Slowest relaxation of a stirred mixture of 3 species

N particles react by
A + B ⇌ A + C, k = 4 forward, 6 back
2B ⇌ B + C, k = 2 forward, 3 back
at rates k·nn′/N, or k·n(n − 1)/N for like reactants. Bound the master equation's least nonzero decay rate Δ, over all compositions, as N → ∞.

All bounds are rounded outwards (lower ones down, upper ones up). The percentage width comes from the printed bounds.

Write dp/dt = −Hp/N. Detailed balance holds at A:B:C = 2:3:2, so H is similar to a sum of positive terms hᵢⱼ, one for each pair of particles. It conserves n(B) + n(C). Two particles: H = [[4,−6], [−4,6]] on AB,AC; H = [[4,−3], [−4,3]] on BB,BC; and H = 0 on any other pair. So a pair term has norm 10.

Upper bounds. The fractions obey a′ = 0, b′ = −4ab + 6ac − 2b² + 3bc, c′ = 4ab − 6ac + 2b² − 3bc. Near an equilibrium, linear observables are eigenfunctions up to an error of order 1/√N, so each nonzero eigenvalue x of the linearized dynamics is at least Δ. Among the species present, its matrix is minus the Jacobian. For absent species it is instead minus the rate matrix of one such particle in that background, which counts as lost when a reaction leaves two of them. A search for equilibria with low x gave these examples. By composition A:B:C,
1:0:0 has [[0,0,0], [0,4,−6], [0,−4,6]], x²(x − 10) = 0, so Δ ≤ 10.
0:0:1 has [[6,0,0], [0,3,0], [0,0,0]], x(x − 3)(x − 6) = 0, so Δ ≤ 3.
0:3:2 has [[0,0,0], [0,6,−9], [0,−6,9]]/5, x²(x − 3) = 0, so Δ ≤ 3.
1:9:6 has [[0,0,0], [0,22,−33], [0,−22,33]]/16, x²(16x − 55) = 0, so Δ ≤ 55/16.
2:3:2 has [[0,0,0], [0,2,−3], [0,−2,3]], x²(x − 5) = 0, so Δ ≤ 5.
1:3:2 has [[0,0,0], [0,10,−15], [0,−10,15]]/6, x²(6x − 25) = 0, so Δ ≤ 25/6.

Lower bounds. H² sums products of pair terms that coincide (≥ 0), share one particle (T) or are disjoint (R ≥ 0). If T + tR ≥ κH for n particles and some fixed t, averaging over the n-subsets of N particles gives T + tR(n − 3)/(N − 3) ≥ κH(N − 2)/(n − 2). For large N the left side is at most H², so Δ ≥ κ/(n − 2). For n = 3, κ is the least generalized eigenvalue away from the zero mode. On the classes of connected states on which H acts:
AAB,AAC: H = [[8,−12], [−8,12]], T = [[80,−120], [−80,120]], κ = 10
ABB,ABC,ACC: H = [[12,−9,0], [−12,13,−12], [0,−4,12]], T = [[144,−144,108], [−192,204,−180], [48,−60,72]], κ² − 18κ + 36 = 0, κ = 9 − 3√5
BBB,BBC,BCC: H = [[12,−6,0], [−12,10,−6], [0,−4,6]], T = [[132,−90,36], [−180,126,−54], [48,−36,18]], κ² − 14κ + 9 = 0, κ = 7 − 2√10
So Δ ≥ 0.675.
For n = 4, t = 1, κ is the least generalized eigenvalue away from the zero mode. On the classes of connected states on which H acts:
AAAB,AAAC: H = [[12,−18], [−12,18]], T + R = [[240,−360], [−240,360]], κ = 20
AABB,AABC,AACC: H = [[20,−15,0], [−20,23,−24], [0,−8,24]], T + R = [[512,−504,360], [−672,800,−888], [160,−296,528]], 5κ² − 238κ + 2216 = 0, κ = (119 − √3081)/5
ABBB,ABBC,ABCC,ACCC: H = [[24,−12,0,0], [−24,24,−18,0], [0,−12,22,−18], [0,0,−4,18]], T + R = [[660,−474,216,0], [−948,870,−666,324], [288,−444,570,−540], [0,48,−120,216]], 2κ³ − 121κ² + 1887κ − 6444 = 0, κ = 4.746
BBBB,BBBC,BBCC,BCCC: H = [[24,−9,0,0], [−24,21,−12,0], [0,−12,16,−9], [0,0,−4,9]], T + R = [[624,−342,108,0], [−912,654,−360,108], [288,−360,324,−162], [0,48,−72,54]], (κ − 14)(κ² − 35κ + 54) = 0, κ = (35 − √1009)/2
So Δ ≥ 0.808.

Lower bounds on Δ as n grows. Knabe's version uses only the n-particle gap ε and the pair term's norm, and the other columns are κ/(n − 2):
n | largest matrix | gap ε of H ≥ | Knabe (ε − 10)/(n − 2) | t = 0 | t = 1 | t = 100 | seconds
3 | 3 | 7.675 | none | 0.675 | 0.675 | 0.675 | 0.03
4 | 4 | 8.617 | none | 0.675 | 0.808 | 1.26 | 0.04
5 | 5 | 9.822 | none | 0.675 | 0.940 | 1.75 | 0.04
7 | 7 | 13 | 3/5 | 0.675 | 1.20 | 2.41 | 0.06
10 | 10 | 19.56 | 1.195 | 0.675 | 1.57 | 2.83 | 0.08
15 | 15 | 34.27 | 1.86 | 0.675 | 2.09 | 2.976 | 0.1
25 | 25 | 66.96 | 2.47 | 0.675 | 2.60 | 2.9960 | 0.2

So 2.9960 ≤ Δ ≤ 3, a width of 0.13% of the upper bound. A worst state (uncertified) at n = 25, t = 100 has mean composition ≈0:32:68%, against 0:60:40% for the nearest tied best equilibrium above.